Grand potential of free fermions on the simple cubic lattice with two types of bond at T = 1

The infinite simple cubic lattice has a site at each integer (r₁,r₂,r₃). Sites that differ by (1,0,0) or (0,1,0) share a bond of type 1, and those that differ by (0,0,1) share a bond of type 2. Spinless fermions hop with the one-particle matrix h, whose elements are −3 on type 1 and −1 on type 2, at zero chemical potential. With Boltzmann's constant 1, bound W = −T ln 2 − Ω, where Ω is the grand potential per site.

Bounds are rounded outwards (lower ones down, upper ones up), and the gaps between them come from the printed numbers.

Over h's eigenvalues ε, Ω = ⟨ε⟩/2 − T⟨ln 2cosh(ε/2T)⟩. So W is the mean of g(x) = ln cosh((1/2)√x) over the spectrum of x = h². As a sum of T ln(1 + x/ν²) over Matsubara frequencies ν, g has derivatives of alternating sign. The largest absolute row sum of h is 14, so x ≤ 196.

Summing the squares in a row of hᵏ gives the diagonal of h²ᵏ.
h²: 4×3² + 2×1² = 38; h⁴: 38² + 4×18² + 4×9² + 8×6² + 2×1² = 3354; h⁶: 4×261² + 2×111² + 8×81² + 8×54² + 12×27² + 8×9² + 2×1² = 382340; h⁸: 3354² + 4×2160² + 4×1404² + 8×1008² + 4×486² + 24×324² + 2×220² + 16×108² + 4×81² + 8×54² + 8×12² + 2×1² = 49723450.

For k = 0, 1, …, the moments mₖ = ⟨xᵏ⟩ begin 1, 38, 3354, 382340, 49723450, 7023025548, 1049684107164. The means of (196 − x)xᵏ begin 158, 4094, 275044, 25215190, 2722770652, 326828900244.

A Gauss, Radau or Lobatto rule replaces the spectrum by a few weighted nodes with the same moments up to order K, fixing none, one or both ends of x's range as nodes. The others are the roots of a polynomial that is orthogonal under the weight which vanishes at those ends. The rule integrates a Hermite interpolant of g, whose remainder has one sign, so rules with a node at 0 give lower bounds and the others upper bounds.
K = 1: Lobatto gives (79/98) g(0) + (19/98) g(196), so W ≥ 1.222.
   Gauss gives g(38), so W ≤ 2.392.
K = 2: Radau gives (955/1677) g(0) + (722/1677) g(1677/19), so W ≥ 1.723.
   Radau gives 0.92893 g(2047/79) + 0.07107 g(196) ≈ 1.7261 + 0.4482, so W ≤ 2.175.
K = 3: Lobatto gives 0.4952 g(0) + 0.4731 g(67.18) + 0.03173 g(196) ≈ 0 + 1.611 + 0.200, so W ≥ 1.811.
   Gauss, from the roots of 955x² − 127444x + 1639802, gives 0.77462 g(14.426) + 0.2254 g(119.0) ≈ 0.9513 + 1.0732, so W ≤ 2.025.
K = 4: Radau, from the roots of x² − 185.12x + 6277.8, gives 0.4137 g(0) + 0.4631 g(44.71) + 0.12317 g(140.41) ≈ 0 + 1.228 + 0.644, so W ≥ 1.872.
   Radau, from the roots of x² − 107.06x + 1033.2, gives 0.70151 g(10.725) + 0.2812 g(96.33) + 0.01728 g(196) ≈ 0.6885 + 1.1851 + 0.1090, so W ≤ 1.983.

Gaps are relative to the last row's midpoint, W ≈ 1.93, and some odd K are skipped.
K | W ≥ | W ≤ | gap/W
5 | 1.893 | 1.954 | 3.2%
6 | 1.909 | 1.943 | 1.8%
7 | 1.915 | 1.934 | 0.98%
8 | 1.919 | 1.931 | 0.62%
10 | 1.9232 | 1.9269 | 0.19%
12 | 1.9243 | 1.9257 | 0.073%
14 | 1.92479 | 1.92526 | 0.024%
These rules and 14 exact moments took 0.1 s. The high-temperature series begins 19/4 − 559/32 + 19117/144 − 12075695/9216 ≈ −1190, with growing terms. Over a range of T, K = 8 gives:
T | W ≥ | W ≤
4 | 0.996688 | 0.996689
2 | 1.50652 | 1.50686
1 | 1.919 | 1.931
1/2 | 2.167 | 2.220
1/4 | 2.294 | 2.389

The derivatives of ½√x tanh(√x/2T) and of √x alternate too. At K = 14, the first gives the energy −2.4203 ≤ ⟨H − μN⟩ ≤ −2.4170 per site, hence for the entropy s = (⟨H − μN⟩ − Ω)/T, 0.1976 ≤ s ≤ 0.2015. The second gives −2.533 ≤ Ω ≤ −2.476 at T = 0.